Bounds on the lowest ²E′ and ⁴A₂′ levels of three electrons on six charges 5/4 (triangle with its midpoints, R = 1.5 bohr)

Three electrons move in the continuum around fixed point charges: X(1), X(2) and X(3) form an equilateral triangle of side 2R, and X(4), X(5) and X(6) are the midpoints of the sides opposite them, in that order, where R = 1.5. In atomic units Ĥ = h₁ + h₂ + h₃ + 1/r₁₂ + 1/r₁₃ + 1/r₂₃, with h = −∇²/2 − (5/4)/r_X(1) − (5/4)/r_X(2) − (5/4)/r_X(3) − (5/4)/r_X(4) − (5/4)/r_X(5) − (5/4)/r_X(6). Energies omit the Coulomb energy among the centres, 9·(25/16)/1.5 + 3·(25/16)/2.598 + 3·(25/16)/3 ≈ 12.742. The point group is D3h, with X(1) at (1.73, 0, 0) and X(4) at (−0.87, 0, 0) and the others placed by symmetry. In each of the sectors ²E′ (transforming like x) and ⁴A₂′ (transforming like y(3x² − y²)), the levels are E₀ ≤ E₁ ≤ …, with each multiplet counted once. Enclose E₀.

Bounds are rounded outwards (lower ones and ρ down, upper ones up). Percentage gaps come from the printed numbers.

The simplest bound unites the centres. With the hydrogen-like g_A = −∇²/2 − 7.5/r_A, h = (1/6)g_X(1) + (1/6)g_X(2) + (1/6)g_X(3) + (1/6)g_X(4) + (1/6)g_X(5) + (1/6)g_X(6), so dropping the repulsion and filling each g's shells gives at least −63.28125 for doublets (1s² 2s) and −42.1875 for quartets (1s 2s 2p). The states of h below −1.3 are counted by the eigenvalues above 1 of its Birman–Schwinger kernel. Expanding that in 1224 Sturmians, with a bound on the rest, shows that eigenvalue number 29 is at most 0.978, so there are only 28: 6×a₁′ + 6×e′ + 3×a₂″ + 3×e″ + a₂′. Gaussian orbitals |i⟩ approximate those, and 2×a₁′ + e′ + e″ more allow for correlation. Bounds on their residuals prove h ≥ Σ eᵢ|i⟩⟨i| − 1.3(1 − P), where P projects on all 34. These are the main ones used below, with their radius about the centre of charge, their mean inverse distance from each kind of centre (which shows where they sit) and their e:

orbital | √⟨r²⟩ | ⟨1/r_X(1)⟩ | ⟨1/r_X(4)⟩ | e
1a₁′ | 1.11 | 0.60 | 1.03 | −4.996
1e′ | 1.49 | 0.66 | 0.85 | −4.009
1a₂″ | 1.63 | 0.49 | 0.67 | −3.090
2a₁′ | 1.96 | 0.70 | 0.63 | −3.057
2e′ | 1.8 | 0.66 | 0.73 | −3.029
1e″ | 2.2 | 0.46 | 0.53 | −2.313
3e′ | 2.6 | 0.44 | 0.52 | −2.158

Without repulsion a configuration has its bare energy, the sum of its e. Bazley's projection restores part of the repulsion: by Cauchy–Schwarz, 1/r₁₂ is at least the operator that is (Q r₁₂ Q)⁻¹ on a set Q of orbital pairs and 0 elsewhere. One use of it is to split Ĥ into pairs, as half the sum of hᵢ + hⱼ + 2/rᵢⱼ. Each term is then above −7.953 (³E′) as a triplet and −8.519 (¹A₁′) as a singlet. That gives (3/4)(−7.953 − 8.519) ≥ −12.354 for doublets, which have on average 3/2 pairs of each kind, and (3/2)(−7.953) ≥ −11.930 for quartets, whose three pairs are all triplets. With the three projected repulsions kept together, a state with an electron outside P is only known to lie above the other two electrons' bound plus that electron's −1.3. That is a ceiling on the bounds, at −9.212 − 1.3 = −10.512 for doublets and −8.465 − 1.3 = −9.765 for quartets. With all pairs in Q, the sectors with the lowest bounds are:

sector | lowest configuration | bare | configurations | E₀ ≥
²E′ | (1a₁′)² 1e′ | −4.996 − 4.996 − 4.009 = −14.001 | 2278 | −12.050
²A₁′ | (1a₁′)² 2a₁′ | −4.996 − 4.996 − 3.057 = −13.049 | 1225 | −11.269
²A₂″ | (1a₁′)² 1a₂″ | −4.996 − 4.996 − 3.090 = −13.082 | 1118 | −11.197
²A₂′ | 1a₁′ (1e′)² | −4.996 − 4.009 − 4.009 = −13.014 | 1050 | −11.088
²E″ | (1a₁′)² 1e″ | −4.996 − 4.996 − 2.313 = −12.305 | 2089 | −10.632
⁴A₂′ | 1a₁′ (1e′)² | −4.996 − 4.009 − 4.009 = −13.014 | 523 | −11.422
⁴E′ | 1a₁′ 1e′ 2a₁′ | −4.996 − 4.009 − 3.057 = −12.062 | 1009 | −10.571
⁴A₁′ | 1a₁′ 1e′ 2e′ | −4.996 − 4.009 − 3.029 = −12.034 | 495 | −10.549
⁴E″ | 1a₁′ 1e′ 1a₂″ | −4.996 − 4.009 − 3.090 = −12.095 | 982 | −10.517
⁴A₁″ | 1a₁′ 1e′ 1e″ | −4.996 − 4.009 − 2.313 = −11.318 | 478 | −9.904

The next bare energies in ²E′ are (1a₁′)² 2e′ at −13.021, 1a₁′ (1e′)² at −13.014 and (1a₁′)² 3e′ at −12.150. The next bare energies in ⁴A₂′ are 1a₁′ 1e′ 2e′ at −12.034, 1a₁′ 1e′ 3e′ at −11.163 and (1e′)² 2a₁′ at −11.075. With Q limited to pairs of the lowest orbitals (40 s in all), the ceiling and the first two levels' bounds are:

orbitals | ²E′ ceiling | E₀ ≥ | E₁ ≥ | ⁴A₂′ ceiling | E₀ ≥ | E₁ ≥
3 | −10.570 | −12.300 | −12.177 | −9.806 | −11.536 | −11.520
4 | −10.566 | −12.296 | −12.172 | −9.806 | −11.536 | −11.520
5 | −10.544 | −12.274 | −12.145 | −9.792 | −11.522 | −11.500
9 | −10.538 | −12.110 | −11.397 | −9.783 | −11.465 | −10.642
13 | −10.530 | −12.086 | −11.347 | −9.775 | −11.445 | −10.589
18 | −10.524 | −12.077 | −11.337 | −9.772 | −11.440 | −10.571
28 | −10.521 | −12.068 | −11.328 | −9.770 | −11.433 | −10.563
31 | −10.515 | −12.056 | −11.316 | −9.766 | −11.424 | −10.553
34 | −10.512 | −12.050 | −11.312 | −9.765 | −11.422 | −10.552

For a normalized ψ of K symmetrized correlated Gaussians, λ = ⟨Ĥ⟩ is an upper bound and r = (Ĥ − λ)ψ is the residual. If λ < ρ ≤ E₁, then (Ĥ − E₀)(Ĥ − ρ) ≥ 0, which gives Temple's E₀ ≥ λ − ‖r‖²/(ρ − λ). Even with half its kinetic energy, h is certified to stay above −6. So with T the electrons' kinetic energy and any s > 0, Ĥ + c ≥ (T + s)/2 for c = 18 + s/2. Dividing the product by Ĥ + c discounts the residual's short wavelengths, and gives the weighted bound E₀ ≥ λ − μ(ρ + c)/(ρ − λ) for a certified μ ≥ 2⟨r|(T + s)⁻¹|r⟩. Both norms are rounded up far enough to cover the rounding of λ.

²E′ has ρ = −11.312, s = 2 and c = 19:

K | λ | ‖r‖² | μ | Temple's bound | weighted bound | seconds
1 | −11.559 | 4.20 | 0.598 | −28.6 | −30.173 | 0.2
2 | −11.660 | 4.19 | 0.492 | −23.8 | −22.530 | 0.5
4 | −11.844 | 3.66 | 0.237 | −18.73 | −15.269 | 1.2
8 | −11.900 | 2.34 | 0.123 | −15.88 | −13.509 | 2.8
16 | −11.951 | 2.10 | 0.0617 | −15.24 | −12.694 | 8.0
32 | −11.971 | 1.33 | 0.0265 | −13.99 | −12.281 | 25
64 | −11.979 | 0.836 | 0.0101 | −13.24 | −12.096 | 110

In the last row ρ − λ = 0.667, so the weighted bound subtracts 0.0101·7.688/0.667 ≤ 0.117.

⁴A₂′ has ρ = −10.552, s = 2 and c = 19:

K | λ | ‖r‖² | μ | Temple's bound | weighted bound | seconds
1 | −11.075 | 4.06 | 0.457 | −18.84 | −18.457 | 0.3
2 | −11.244 | 3.80 | 0.269 | −16.74 | −14.528 | 0.5
4 | −11.328 | 2.82 | 0.115 | −14.97 | −12.580 | 1.3
8 | −11.366 | 2.04 | 0.0513 | −13.88 | −11.899 | 3.4
16 | −11.383 | 1.40 | 0.0215 | −13.07 | −11.602 | 9.1
32 | −11.3913 | 0.738 | 0.00596 | −12.271 | −11.4513 | 32
64 | −11.3933 | 0.477 | 0.00190 | −11.961 | −11.4124 | 110

In the last row ρ − λ = 0.8413, so the weighted bound subtracts 0.00190·8.448/0.8413 ≤ 0.0191.

Here are the lower bounds together. In brackets is each one's gap to the best upper bound, relative to the ionization energy (the ion's ground energy, from a separate trial function, less this level's upper bound: −9.176 + 11.979 = 2.803 for ²E′) and the mean electron repulsion (1.529 for ⁴A₂′).

method | ²E′ | ⁴A₂′
united centres | −63.282 (1830%) | −42.188 (2014%)
bare | −14.001 (72%) | −13.014 (106%)
pairs | −12.354 (13%) | −11.930 (35%)
Bazley, 34 orbitals | −12.050 (2.5%) | −11.422 (1.9%)
Temple | −13.24 (45%) | −11.961 (37%)
weighted | −12.096 (4.2%) | −11.4124 (1.2%)
E₀ ∈ | [−12.050, −11.979] | [−11.4124, −11.3933]

⁴A₂′ − ²E′ is in [0.5666, 0.6567], and the first row whose bound on ⁴A₂′ proves that order is "pairs". Adding at least 12.741 for the centres puts ²E′ above 0.691, at least 3.034 above separated centres with one 1s electron on a charge 5/4, one 1s electron on another charge 5/4 and one 1s electron on another charge 5/4 (−25/32 − 25/32 − 25/32 = −2.34375). Adding at least 12.741 for the centres puts ⁴A₂′ above 1.328, at least 3.671 above separated centres with one 1s electron on a charge 5/4, one 1s electron on another charge 5/4 and one 1s electron on another charge 5/4. The lowest doublet is ²E′, as the same methods give ²A₁′ ≥ −11.269, ²A₂″ ≥ −11.197, ²A₂′ ≥ −11.088 and at least −10.632 in every other sector. The lowest quartet is ⁴A₂′, as the same methods give ⁴E′ ≥ −10.571, ⁴A₁′ ≥ −10.549, ⁴E″ ≥ −10.517 and at least −9.904 in every other sector. The last trial functions have these means, which are not bounds (Σ runs over the electrons or their pairs, and equivalent centres are averaged):

state | kinetic energy | r₁₂ | Σ1/rᵢⱼ | Σ1/r_X(1) | Σ1/r_X(4)
²E′ | 3.358 | 1.99 | 1.843 | 1.900 | 2.681
⁴A₂′ | 3.931 | 2.22 | 1.529 | 1.968 | 2.526